Free energy of a lattice gas with plaquette interactions

Each site of the infinite square lattice is empty (0) or occupied (1). Every 2×2 block has Boltzmann weight 1 with one particle or just a pair along x; 2 with just a pair along y or three particles; and is otherwise forbidden. Bound κ = lim Z^(1/N), where Z sums these weights on a rectangle of N sites with free boundaries. The free energy per site is −kT ln κ.

Bounds are rounded outwards (lower ones down, upper ones up), and the gaps between them come from the printed numbers.

Let λₙ and μₙ be the growth factors of Z per row on an open strip and on a cylinder, with rows of n sites along x. Building Z column by column instead uses a matrix S that is symmetric, because the weights are mirror symmetric. Rayleigh's principle for S, with half of a strip as trial vector, gives κ^(n−m) ≥ λₙ/λₘ for odd m < n, and tr Sⁿ gives κⁿ ≤ μₙ for even n (Calkin–Wilf).

Each growth factor is the top eigenvalue of a transfer matrix T. Rows equivalent under spatial symmetry form one class. Entry (i, j) sums the weights of all rows of class j that can follow one of class i. Rows that are forbidden, or that nothing can follow, are left out.

Strip of 1, on 0, 1: T = [1 1; 1 1], so λ₁ = 2.
Strip of 2, on 00, 01, 11: T = [0 2 1; 1 2 2; 1 4 0] has the characteristic factor x² − 4x − 3, so λ₂ = 2 + √7 ≈ 4.6458.
Cylinder of 2, joined both ways round, on 00, 01, 11: T = [0 2 1; 1 4 4; 1 8 0] has the characteristic factor x² − 8x − 3, so μ₂ = 4 + √19 ≈ 8.3589.
Strip of 3, on 000, 001, 010, 011, 101, 111: T = [0 0 1 2 1 1; 0 1 0 2 2 2; 1 0 4 8 0 4; 1 2 4 4 0 0; 1 4 0 0 4 4; 1 4 4 0 4 0] maps (7, 8, 24, 15, 13, 16) to (83, 96, 287, 179, 155, 187), so 187/16 ≤ λ₃ ≤ 96/8. Numerically, λ₃ ≈ 11.906.
Cylinder of 3, on 000, 001, 011, 111: T = [0 0 3 1; 0 0 8 4; 1 8 0 0; 1 12 0 0] has the characteristic factor x⁴ − 116x² + 16, so μ₃ ≈ 10.764.
Strip of 4, on 0000, 0001, 0010, 0011, 0101, 0110, 0111, 1001, 1011, 1111: T = [0 0 0 0 2 1 2 0 2 1; 0 0 1 1 2 0 2 0 4 2; 0 1 0 0 4 4 8 0 4 4; 0 1 0 0 4 4 4 2 0 0; 1 2 4 4 8 0 8 0 8 8; 1 0 8 8 0 0 0 0 0 0; 1 2 8 4 8 0 0 0 8 0; 0 0 0 4 0 0 0 0 8 4; 1 4 4 0 8 0 8 4 0 0; 1 4 8 0 16 0 0 4 0 0] maps (11, 16, 32, 17, 56, 14, 38, 18, 35, 45) to (317, 467, 920, 484, 1631, 403, 1095, 528, 1027, 1299), so 484/17 ≤ λ₄ ≤ 1027/35. Numerically, λ₄ ≈ 29.010.
Cylinder of 4, on 0000, 0001, 0011, 0101, 0111, 1111: T = [0 0 0 2 4 1; 0 1 0 4 12 4; 0 0 8 0 0 0; 1 8 0 16 32 16; 1 12 0 16 16 0; 1 16 0 32 0 0] has the characteristic factor x⁵ − 33x⁴ − 983x³ + 8647x² + 17808x − 2048, so μ₄ ≈ 49.247.
Cylinder of 6, on 000000, 000001, 000011, 000101, 000111, 001001, 001011, 001111, 010101, 010111, 011011, 011111, 111111: T = [0 0 0 0 0 0 0 0 2 6 3 6 1; 0 0 0 1 1 0 0 0 4 16 8 20 4; 0 0 1 0 0 0 16 8 0 0 0 0 0; 0 1 0 8 8 0 0 0 16 48 16 64 16; 0 1 0 8 8 4 0 0 16 32 16 16 0; 0 0 0 0 8 0 0 0 0 32 32 64 16; 0 0 8 0 0 0 48 32 0 0 0 0 0; 0 0 8 0 0 0 64 16 0 0 0 0 0; 1 12 0 48 48 0 0 0 64 192 0 192 64; 1 16 0 48 32 16 0 0 64 128 0 64 0; 1 16 0 32 32 32 0 0 0 0 0 0 0; 1 20 0 64 16 32 0 0 64 64 0 0 0; 1 24 0 96 0 48 0 0 128 0 0 0 0], so μ₆ ≈ 313.97.

Each eigenvalue lies between a Rayleigh quotient and the largest ratio (Tv)ᵢ/vᵢ of a positive vector (Collatz–Wielandt), and what follows uses those enclosures unrounded, or the exact values. The table skips some odd n, takes the best m, and gives the least gap so far in ln κ over the estimated entropy, Δ ≈ 0.31 per site.
n | m | κ ≥ | κ ≤ | gap/Δ | time
2 | 1 | 2.3228 | 2.8912 | 71% | <0.01 s
3 | 1 | 2.4398 | – | 55% | <0.01 s
4 | 1 | 2.4387 | 2.6491 | 27% | <0.01 s
5 | 3 | 2.5458 | – | 13% | <0.01 s
6 | 3 | 2.5063 | 2.6071 | 7.7% | <0.01 s
8 | 3 | 2.5285 | 2.5958 | 6.3% | <0.01 s
10 | 3 | 2.5412 | 2.5921 | 5.8% | 0.01 s
12 | 5 | 2.5509 | 2.5908 | 5.0% | 0.04 s
14 | 5 | 2.55829 | 2.59015 | 4.0% | 0.2 s
15 | 13 | 2.58964 | – | 0.064% | 0.2 s
16 | 5 | 2.56339 | 2.58992 | 0.035% | 0.9 s

Parity matters here: λ₅/λ₄ = 2.660 exceeds κ and μ₃^(1/3) = 2.208 is below κ. The trial vector may also weight the states 0, 1 along each side of the strip: (1, 4) lifts √(λ₃/λ₁) from 2.4398 to 2.5840, and (3, 1) lifts √(λ₅/λ₃) from 2.5458 to 2.5886. Strips and cylinders with rows along y give 2.5812 ≤ κ ≤ 2.5906 up to n = 10.

Altogether 2.58964 ≤ κ ≤ 2.58992, so 0.95151 ≤ ln κ ≤ 0.95163. With all weights raised to the powers 1 ∓ 0.05, μ₁₆ gives κ ≤ 2.50817 and κ ≤ 2.67519. As ln κ is convex in that power, chords to κ ≥ 2.58964 bound its slope, the mean log weight per site: 0.639 ≤ ⟨ln w⟩ ≤ 0.651. So the entropy has 0.300 ≤ ln κ − ⟨ln w⟩ ≤ 0.313.